Ground-state bootstrap of a circuit of four Josephson junctions on three islands

Superconducting islands 1, 2 and 3 and the ground, 0, are joined by the junctions 1–3 (area 2), 2–0 (two pairs at a time), 2–3 and 3–0. A junction of the default area, 1, has capacitance C and Josephson energy 1, in units of e²/2C. A further capacitance 2C joins each of 1–0, 2–0 and 3–0. H = 4nᵀc⁻¹n + V, where c is the capacitance matrix in units of C, nⱼ = −i ∂/∂φⱼ counts Cooper pairs, with no cut-off, and
  V = −cos φ₃ − 2 cos(φ₁ − φ₃) − cos 2φ₂ − cos(φ₂ − φ₃).
Bound the ground energy E₀ on both sides.

Bounds, including derived ones, are rounded outwards (lower ones down, upper ones up). Gaps and growth factors come from the printed numbers.

Here c = [4, 0, −2; 0, 4, −1; −2, −1, 6], so the charging energy is (23n₁² + 4n₁n₂ + 16n₁n₃ + 20n₂² + 8n₂n₃ + 16n₃²)/19. The ground state is invariant under (φ₁, φ₂, φ₃) → (−φ₁, −φ₂, −φ₃). For an angle θ, write i[H, θ] = 2κm with [θ, m] = i, and V′ = i[m, V]. The stationarity of m sin tθ is the recursion 2κt⟨m cos tθ m⟩ = ⟨V′ sin tθ⟩ − ½κt³⟨cos tθ⟩. For instance, at t = 1:
  θ = φ₁ − φ₃: κ = 23/19, m = (15n₁ − 2n₂ − 8n₃)/23, V′ = (−8 sin φ₃ + 46 sin(φ₁ − φ₃) − 4 sin 2φ₂ + 6 sin(φ₂ − φ₃))/23
    ⟨m cos θ m⟩ = (874 + 152⟨cos φ₁⟩ − 529⟨cos(φ₁ − φ₃)⟩ + 114⟨cos(φ₁ − φ₂)⟩ − 152⟨cos(φ₁ − 2φ₃)⟩ − 874⟨cos(2φ₁ − 2φ₃)⟩ + 76⟨cos(φ₁ + 2φ₂ − φ₃)⟩ − 114⟨cos(φ₁ + φ₂ − 2φ₃)⟩ − 76⟨cos(φ₁ − 2φ₂ − φ₃)⟩)/2116
  θ = 2φ₂: κ = 80/19, m = 0.05n₁ + 0.5n₂ + 0.1n₃, V′ = 0.1 sin φ₃ − 0.1 sin(φ₁ − φ₃) + sin 2φ₂ + 0.4 sin(φ₂ − φ₃)
    ⟨m cos θ m⟩ = (190 − 800⟨cos 2φ₂⟩ + 76⟨cos(φ₂ + φ₃)⟩ − 19⟨cos(2φ₂ + φ₃)⟩ + 19⟨cos(2φ₂ − φ₃)⟩ + 19⟨cos(φ₁ + 2φ₂ − φ₃)⟩ − 19⟨cos(φ₁ − 2φ₂ − φ₃)⟩ − 190⟨cos 4φ₂⟩ − 76⟨cos(3φ₂ − φ₃)⟩)/3200

For a real periodic F, H is the local energy ε = (H exp F)/exp F plus a positive form in the operators ∂ⱼ − ∂ⱼF. Take
  F = 0.5 cos φ₃ + 0.7 cos(φ₁ − φ₃) + 0.2 cos 2φ₂ + 0.3 cos(φ₂ − φ₃)
  ∂₁F = −0.7 sin(φ₁ − φ₃)
  ∂₂F = −0.4 sin 2φ₂ − 0.3 sin(φ₂ − φ₃)
  ∂₃F = −0.5 sin φ₃ + 0.7 sin(φ₁ − φ₃) + 0.3 sin(φ₂ − φ₃)
  ε = (−2099 − 560 cos φ₁ − 360 cos φ₂ − 2200 cos φ₃ − 4380 cos(φ₁ − φ₃) − 252 cos(φ₁ − φ₂) − 600 cos 2φ₂ − 384 cos(φ₂ + φ₃) − 2120 cos(φ₂ − φ₃) + 400 cos 2φ₃ + 560 cos(φ₁ − 2φ₃) + 160 cos(2φ₂ + φ₃) − 160 cos(2φ₂ − φ₃) + 360 cos(φ₂ − 2φ₃) + 1127 cos(2φ₁ − 2φ₃) − 112 cos(φ₁ + 2φ₂ − φ₃) + 252 cos(φ₁ + φ₂ − 2φ₃) + 112 cos(φ₁ − 2φ₂ − φ₃) + 320 cos 4φ₂ + 384 cos(3φ₂ − φ₃) + 252 cos(2φ₂ − 2φ₃))/3800
A sum of squares proves ε ≥ −2.64, so E₀ ≥ −2.64.

At level L, an operator O combines products of up to L of V's exponentials, and of up to L − 1 with one nⱼ. Every state has ⟨O†O⟩ ≥ 0, and the ground state is stationary and has ⟨O†[H, O]⟩ ≥ 0 too. The least and greatest ⟨H⟩ that they allow bound E₀, by exactly checked semidefinite duals. The gap is from the lower bound to the best trial energy, relative to the energy gained from V, −E₀ ≈ 1.96.

L | operators | lower, from ⟨O†O⟩ alone | lower | upper | gap | seconds
1 | 12 | −2.47 | −2.28 | none | 0.16 | 0.09
2 | 68 | −1.987 | −1.9708 | −0.48 | 0.0038 | 12

Trial states give E₀ ≤ −1.54 (a product state) and E₀ ≤ −1.9633 (all |nⱼ| ≤ 9). With constraints left out at level 2:

restriction | lower | distance from the best trial energy grows by
only multiples of one term's angle | −1.992 | ×3.8
no new operator uses 2φ₂ | −1.997 | ×4.5
no new operator uses φ₃ | −2.010 | ×6.2

The constraints bound other means too. The last two columns are uncertified.

mean of | certified at level 2, with ⟨H⟩ ≤ the trial energy | an optimum of ⟨O†O⟩ ≥ 0 at level 1 | product state
cos(φ₁ − φ₃) | [0.708, 0.735] | 0.73 | 0.55
cos 2φ₂ | [0.314, 0.347] | 0.45 | 0.36
cos(φ₂ − φ₃) | [0.598, 0.659] | 0.67 | 0.59
cos φ₃ | [0.706, 0.746] | 0.74 | 0.81

O = −sin φ₃ − 0.4 sin(φ₁ − φ₃) − 0.1 sin(φ₂ − φ₃) has zero mean, ⟨O[H, O]⟩ ≤ 0.461 and ⟨O²⟩ ≥ 0.313, so E₁ − E₀ ≤ 1.473 (diagonalization gives 1.120). Second-order perturbation theory gives −2.704, which is provably too low. The harmonic approximation min V + ½Σω, with min V ≈ −5 and ω ≈ 1.45, 2.40, 3.17, gives −1.49, which is provably too high.